A copper complex with 10 nuclei, in a field

An electron spin 1/2 has H = 500 Sᶻ + Σ A S·I (model values, MHz) with 1 × ⁶³Cu (I = 3/2, A = 50), 8 × ¹H (I = 1/2, A = 8) and 1 × ¹⁴N (I = 1, A = −10). Bound the lowest energy E at M = Sᶻ + Σ Iᶻ = −5, 0 and 3.

Bounds are rounded outwards (lower ones down, upper ones up), and the pieces' minima and the coefficients in Hψ/ψ are rounded down. Gains and percentages come from the printed bounds.

A star of bonds has no sign problem, so by Perron–Frobenius each group's total spin K is maximal in the lowest state, K = (3/2, 4, 1). Give each a piece A S·K + βSᶻ − μm, with m = Sᶻ + Kᶻ. These sum to H − μM if Σβ = 500 + 2μ, and then E ≥ μM + the sum of their minima. Their lower Breit–Rabi levels are −A/4 − μm − ½√(A²(K+½)² + 2Aβm + β²), or AK/2 ± β/2 − μm in the stretched states m = ±(K+½). With μ = 0, β = (410, 90, 0) gives E ≥ −246.541 − 62.075 − 5.000 = −313.616 at every M.

Barta's bound is E ≥ min Hψ/ψ for any ψ > 0, with the off-diagonal elements made negative. View a group as 2K qubits with n up, and take ψ = Π zⁿ. To the diagonal energy, flip-flops add −Σ|A|z(2K − n)/2 with the electron up, and −Σ|A|n/(2z) with it down.

M = −5. The basis state Sᶻ = −1/2, Kᶻ = (1/2, −4, −1) gives E ≤ −(500 + 50×1/2 − 8×4 + 10×1)/2 = −251.5. With μ = −25.84 the minima are:
  A = 50, β = 470.32, at m = 0: −12.5 − ½√(100² + 470.32²) ≥ −252.917
  A = 8, β = 12, at m = −7/2: −2 − 90.44 − ½√(36² − 672 + 12²) ≥ −106.297
  A = −10, β = −34, at m = −3/2 (stretched): −5 + 17 − 38.76 ≥ −26.760
So E ≥ −252.917 − 106.297 − 26.760 + 129.2 = −256.774. With z = (6, 0.16, 0.15), Hψ/ψ is at least:
  electron up, Σn = 1: −255.12 + 175n₁ + 4.64n₂ − 4.25n₃, least at (0, 0, 1): −259.37
  electron down, Σn = 2: −201.5 − 29.167n₁ − 29n₂ − 28.334n₃, least at (2, 0, 0): −259.834
So E ≥ −259.834 by Barta. Diagonalizing 9 states certifies [−256.7537, −256.7536], with ⟨Kᶻ⟩ ≈ (0.49, −4.00, −1.00).

M = 0. The basis state Sᶻ = −1/2, Kᶻ = (3/2, 0, −1) gives E ≤ −(500 + 50×3/2 + 10×1)/2 = −292.5. With μ = −4 the minima are:
  A = 50, β = 336, at m = 1: −12.5 + 4 − ½√(100² + 33600 + 336²) ≥ −206.298
  A = 8, β = 164, at m = −1/2: −2 − 2 − ½√(36² − 1312 + 164²) ≥ −85.976
  A = −10, β = −8, at m = −3/2 (stretched): −5 + 4 − 6 ≥ −7.000
So E ≥ −206.298 − 85.976 − 7.000 = −299.274. With z = (5.67, 5.67, 1), Hψ/ψ is at least:
  electron up, Σn = 6: −415.19 + 166.75n₁ + 26.68n₂, least at (0, 4, 2): −308.47
  electron down, Σn = 7: −201.5 − 29.41n₁ − 4.706n₂, least at (3, 4, 0): −308.554
So E ≥ −308.554 by Barta. Diagonalizing 24 states certifies [−296.4848, −296.4847], with ⟨Kᶻ⟩ ≈ (1.49, 0.003, −1.00).

M = 3. The basis state Sᶻ = −1/2, Kᶻ = (3/2, 3, −1) gives E ≤ −(500 + 50×3/2 + 8×3 + 10×1)/2 = −304.5. With μ = −3.3 the minima are:
  A = 50, β = 376.4, at m = 1: −12.5 + 3.3 − ½√(100² + 37640 + 376.4²) ≥ −226.753
  A = 8, β = 124, at m = 5/2: −2 + 8.25 − ½√(36² + 4960 + 124²) ≥ −67.290
  A = −10, β = −7, at m = −3/2 (stretched): −5 + 3.5 − 4.95 ≥ −6.450
So E ≥ −226.753 − 67.290 − 6.450 − 9.9 = −310.393. With z = (6.28, 16.6, 1), Hψ/ψ is at least:
  electron up, Σn = 9: −810.7 + 182n₁ + 70.4n₂, least at (0, 7, 2): −317.9
  electron down, Σn = 10: −201.5 − 28.981n₁ − 4.241n₂, least at (3, 7, 0): −318.13
So E ≥ −318.13 by Barta. Diagonalizing 20 states certifies [−308.1079, −308.1078], with ⟨Kᶻ⟩ ≈ (1.49, 3.00, −1.00).

Each bound's distance from the upper end of E's enclosure, relative to that end's gain below the basis state. The last two bounds optimize a log ψ that is quadratic in the n's:
M | gain | pieces | Barta | quadratic, lower | quadratic, upper
−5 | 5.2536 | 0.39% | 59% | −256.7537 (<0.01%) | −256.7536 (<0.01%)
0 | 3.9847 | 70% | 303% | −297.29 (20%) | −296.4840 (0.018%)
3 | 3.6078 | 63% | 278% | −308.53 (12%) | −308.1075 (<0.01%)